At which order in the interaction does each density-matrix bound fail? Phenylacetylene (C₈H₆), (8e, 8o)

The model geometry is planar C2v, with these bond lengths in Å: C1–C2 1.20; C2–C3 1.42; C3–C4, C3–C8 1.39; C4–C5, C7–C8 1.38; C5–C6, C6–C7 1.39; C1–H1 1.05; C4–H2, C8–H6 1.08; C5–H3, C7–H5 1.08; C6–H4 1.08. Angles: C2–C1–H1 180°, C1–C2–C3 180°, C8–C3–C4 120°, C5–C4–C3 120°, H2–C4–C3 119°, H3–C5–C4 120°. H is the Coulomb Hamiltonian of 8 electrons in the 8 active orbitals of a ¹A₁ CASSCF/6-31G solution, with 23 inner orbitals (15 a₁, 8 b₂) kept full. The orbitals listed are the canonical Hartree–Fock orbitals of this H. This finite model is defined by its integrals in double precision, and its lower bounds say nothing about the continuum.

Orbitals (C2v labels; main atomic weights):
1 (b₁): π(C–C); C4/C8 2p 32%, C3 2p 24%, C5/C7 2p 24%
2 (b₁): π(C1–C2, C2–C3); C2 2p 34%, C1 2p 26%, C5/C7 2p 18%
3 (a₂): π(C4–C5, C7–C8); C4/C8 2p 50%, C5/C7 2p 50%
4 (b₁): π(C–C); C6 2p 23%, C1 2p 22%, C3 2p 22%
5 (b₁): π*(C–C); C6 2p 27%, C3 2p 24%, C4/C8 2p 20%
6 (a₂): π*(C4–C5, C7–C8); C5/C7 2p 50%, C4/C8 2p 50%
7 (b₁): π*(C–C); C2 2p 29%, C1 2p 26%, C5/C7 2p 23%
8 (b₁): π*(C–C); C4/C8 2p 26%, C3 2p 24%, C5/C7 2p 17%

The determinant Φ with occupations |22220000⟩ lies at −306.2715 hartree. E is H's lowest singlet eigenvalue, in millihartree (mEh) from there, and −E will be called the correlation energy. Now let F be Φ's Fock operator and H(λ) = F + λ(H − F), with integrals again in double precision. E(λ) is its lowest singlet eigenvalue minus ⟨Φ|H(λ)|Φ⟩. How do the lower bounds on E(λ)/λ² depend on λ?

Energy bounds are rounded outwards (lower ones down, upper ones up). The gaps and percentages that follow come from the printed numbers.

⟨H⟩ is linear in the one- and two-electron density matrices (the moments), so its minimum under conditions that every state obeys is a lower bound, here certified in interval arithmetic. The minimizing moments are called the optimum. With annihilators a, occupations n = a†a and their total N, ⟨B†B⟩ ≥ 0 for any linear combination B of monomials aa (D), a†a† (Q) or a†a (G). For aaa (T1) or a†aa (T2), the three-electron terms cancel in ⟨B†B + BB†⟩ ≥ 0. The moments are spin-invariant, and obey the sum rules ⟨X(N − 8)⟩ = ⟨XS_z⟩ = 0 for X = 1 or a†a.

The orbital energies are −526, −427, −345, −316, 144, 178, 338, 465 mEh. As λ → 0, E/λ² tends to the MP2 energy. In it, moving electrons i,j → a,b gives −c(x² + y² − xy)/Δ, with the repulsion integrals x = (i,a|j,b) and y = (i,b|j,a), the rise Δ in orbital energies, and c = 1, 2 or 4 orderings of the indices. The largest terms are:
3,4 → 5,6: (3,5|4,6) = 37 and (3,6|4,5) = −8, so −4×(37² + 8² + 37×8)/983 = −7.0
3,3 → 6,6: (3,6|3,6) = 80, so −80²/1046 = −6.1
2,4 → 5,7: (2,5|4,7) = −41 and (2,7|4,5) = −24, so −4×(41² + 24² − 41×24)/1225 = −4.2
4,4 → 5,5: (4,5|4,5) = 57, so −57²/920 = −3.5
1,4 → 5,8: (1,5|4,8) = 38 and (1,8|4,5) = 26, so −4×(38² + 26² − 38×26)/1451 = −3.1
2,4 → 7,8: (2,7|4,8) = −34 and (2,8|4,7) = −25, so −4×(34² + 25² − 34×25)/1546 = −2.4
1,3 → 6,8: (1,6|3,8) = 33 and (1,8|3,6) = 23, so −4×(33² + 23² − 33×23)/1514 = −2.3
From unrounded integrals, all terms add up to −58.41 (uncertified).

Bounds on E/λ², from above by the numerically exact full-CI state Ψ, with each gap as a share of that correlation energy. Pauli caps each spin orbital at one electron, and – was not solved. At λ = 2, the lowest state is no longer one that resembles Φ.
λ | weight of Φ | upper | D+Pauli | DQ | DG | DQG | DQG+T1 | DQG+T1+T2
1/32 | 0.99995 | −59.111 | −49758 (84077%) | −242.7 (311%) | −70.03 (18%) | −67.28 (14%) | −60.509 (2.4%) | –
1/16 | 0.99980 | −59.835 | −25057 (41777%) | −241.3 (303%) | −70.93 (19%) | −68.11 (14%) | −61.234 (2.3%) | –
1/8 | 0.9992 | −61.3541 | −12702 (20603%) | −238.8 (289%) | −72.83 (19%) | −69.88 (14%) | −62.766 (2.3%) | −61.3569 (0.0046%)
1/4 | 0.9963 | −64.7009 | −6521 (9979%) | −234.6 (263%) | −77.06 (19%) | −73.84 (14%) | −66.194 (2.3%) | −64.7134 (0.019%)
1/2 | 0.9811 | −73.0172 | −3433 (4602%) | −229.5 (214%) | −87.60 (20%) | −83.95 (15%) | −74.946 (2.6%) | −73.0920 (0.10%)
1 | 0.851 | −102.089 | −1899 (1760%) | −679 (565%) | −121.68 (19%) | −117.92 (16%) | −106.46 (4.3%) | −102.771 (0.67%)
2 | 0.000 | −259.309 | −1218 (370%) | −1024 (295%) | −264.42 (2.0%) | −264.08 (1.8%) | −260.006 (0.27%) | −259.607 (0.11%)
−1/2 | 0.9913 | −49.4055 | −5425 (10881%) | −362 (633%) | −58.94 (19%) | −56.94 (15%) | −51.166 (3.6%) | −49.4406 (0.071%)
−1 | 0.973 | −43.2003 | −3305 (7550%) | −1689 (3810%) | −53.25 (23%) | −51.00 (18%) | −45.79 (6.0%) | −43.3581 (0.37%)
seconds at λ = 1 | – | – | 0.2 | 0.2 | 0.3 | 0.3 | 0.8 | 5.7

If a gap in E goes as λᵖ, then doubling λ multiplies the gap in E/λ² by 2ᵖ⁻².
conditions | λ | p
D+Pauli | 1/32 to 1/16 | 2 + log₂(24997.165/49698.889) = 1.0
DQ | 1/32 to 1/16 | 2 + log₂(181.465/183.589) = 2.0
DG | 1/32 to 1/16 | 2 + log₂(11.095/10.919) = 2.0
DQG | 1/32 to 1/16 | 2 + log₂(8.275/8.169) = 2.0
DQG+T1 | 1/32 to 1/16 | 2 + log₂(1.399/1.398) = 2.0
DQG+T1+T2 | 1/8 to 1/4 | 2 + log₂(0.0125/0.0028) = 4.2
To judge by these couplings: D+Pauli fails already at first order; DQ, DG, DQG and DQG+T1 get the second-order (MP2) term wrong; DQG+T1+T2 has an error that falls much faster than λ².

An eigenvalue is the least value of a condition's mean square over B with coefficients of norm 1. These are uncertified, like the moments below (– if above −10⁻⁵).
λ | 1/8 | 1/4 | 1/2 | 1 | 2 | −1/2 | −1
G at the DQ optimum | −0.012 | −0.048 | −0.16 | −3.0 | −3.0 | −0.28 | −3.0
T1 at the DQG optimum | −0.00010 | −0.00045 | −0.0024 | −0.017 | −0.19 | −0.0012 | −0.0035
T2 at the DQG optimum | −0.00021 | −0.00095 | −0.0045 | −0.022 | −0.25 | −0.0019 | −0.0048

At λ = 1/4, the DQ optimum violates G, for example on orbitals 5 [π*(C–C)] and 6 [π*(C4–C5, C7–C8)]. Take B₁ = a†₅↑a₆↓ and B₂ = a†₆↑a₅↓.
rounded mean of | Ψ | DQ
B₁†B₁ = (1−n₅↑)n₆↓ = n₆↓ − n₅↑n₆↓ | 0.0011 | 0.0000
B₂†B₂ = n₅↓(1−n₆↑) = n₅↓ − n₅↓n₆↑ | 0.0012 | 0.0000
B₁†B₂ = a†₆↓a₅↑a†₆↑a₅↓ = −a†₆↑a†₆↓a₅↓a₅↑ | −0.0005 | −0.0033
In the last column B₁ has a mean square of about zero, which by Cauchy–Schwarz leaves no room for such a cross term. For B = B₁ + B₂, ⟨B†B⟩ = 0.0000 + 0.0000 − 2×0.0033 = −0.0066, against 0.0013 in Ψ.

At λ = 1/4, the DQG optimum violates T1, for example on orbitals 1 [π(C–C)], 3 [π(C4–C5, C7–C8)], 4 [π(C–C)], 5 [π*(C–C)] and 6 [π*(C4–C5, C7–C8)]. Take B₁ = a₄↑a₃↑a₁↑ and B₂ = a₆↑a₅↑a₁↑ (braces are anticommutators).
rounded mean of | Ψ | DQG
{B₁†, B₁} = n₁↑n₃↑n₄↑ + (1−n₁↑)(1−n₃↑)(1−n₄↑) = 1 − n₁↑ − n₃↑ − n₄↑ + n₁↑n₃↑ + n₁↑n₄↑ + n₃↑n₄↑ | 0.99727 | 0.99778
{B₂†, B₂} = n₁↑n₅↑n₆↑ + (1−n₁↑)(1−n₅↑)(1−n₆↑) | 0.00035 | −0.00002
{B₁†, B₂} = [n₁↑ + (1−n₁↑)]a†₃↑a†₄↑a₆↑a₅↑ = a†₃↑a†₄↑a₆↑a₅↑ | −0.01220 | −0.01367
The last column's −0.00002 for B₂ is already impossible, and the cross term makes it worse. For B = B₁ + 44B₂, ⟨B†B + BB†⟩ = 0.99778 − 1936×0.00002 − 88×0.01367 = −0.24390, against 0.60127 in Ψ.

At λ = 1/4, the DQG optimum violates T2, for example on orbitals 1 [π(C–C)], 3 [π(C4–C5, C7–C8)] and 5 [π*(C–C)]. Take B₁ = a†₅↓a₃↑a₁↑ and B₂ = a†₃↓a₅↑a₁↑.
rounded mean of | Ψ | DQG
{B₁†, B₁} = n₁↑n₃↑(1−n₅↓) + (1−n₁↑)(1−n₃↑)n₅↓ = n₅↓ + n₁↑n₃↑ − n₁↑n₅↓ − n₃↑n₅↓ | 0.99725 | 0.99774
{B₂†, B₂} = n₁↑(1−n₃↓)n₅↑ + (1−n₁↑)n₃↓(1−n₅↑) | 0.00033 | −0.00004
{B₁†, B₂} = −[n₁↑ + (1−n₁↑)]a†₃↑a†₃↓a₅↓a₅↑ = −a†₃↑a†₃↓a₅↓a₅↑ | 0.01111 | 0.01172
The last column's −0.00004 for B₂ is already impossible, and the cross term makes it worse. For B = B₁ − 50B₂, ⟨B†B + BB†⟩ = 0.99774 − 2500×0.00004 − 100×0.01172 = −0.27426, against 0.71125 in Ψ.

At λ = 2, the DQ optimum violates G, for example on orbitals 1 [π(C–C)], 3 [π(C4–C5, C7–C8)] and 8 [π*(C–C)]. Take B₁ = a†₃↑a₁↑ and B₂ = a†₃↑a₈↑.
rounded mean of | Ψ | DQ
B₁†B₁ = n₁↑(1−n₃↑) = n₁↑ − n₁↑n₃↑ | 0.431 | 0.024
B₂†B₂ = (1−n₃↑)n₈↑ = n₈↑ − n₃↑n₈↑ | 0.179 | −0.130
B₁†B₂ = (1 − n₃↑)a†₁↑a₈↑ | 0.014 | −0.548
The last column's −0.130 for B₂ is already impossible, and the cross term makes it worse. For B = B₁ + B₂, ⟨B†B⟩ = 0.024 − 0.130 − 2×0.548 = −1.202, against 0.638 in Ψ.

At λ = −1, the DG optimum violates Q, for example on orbitals 1 [π(C–C)], 2 [π(C1–C2, C2–C3)] and 4 [π(C–C)]. Take B₁ = a†₂↑a†₄↑ and B₂ = a†₁↑a†₂↑.
rounded mean of | Ψ | DG
B₁†B₁ = (1−n₂↑)(1−n₄↑) = 1 − n₂↑ − n₄↑ + n₂↑n₄↑ | 0.0002 | 0.0020
B₂†B₂ = (1−n₁↑)(1−n₂↑) = 1 − n₁↑ − n₂↑ + n₁↑n₂↑ | 0.0001 | 0.0007
B₁†B₂ = (1 − n₂↑)a†₁↑a₄↑ | 0.0001 | 0.0018
In the last column the cross term's size exceeds the Cauchy–Schwarz limit √(0.0020×0.0007) = 0.0012. For B = B₁ − B₂, ⟨B†B⟩ = 0.0020 + 0.0007 − 2×0.0018 = −0.0009, against 0.0001 in Ψ.

The DQ gap is 29 times the DG gap with repulsion (λ = 1), and 164 times it with attraction (λ = −1).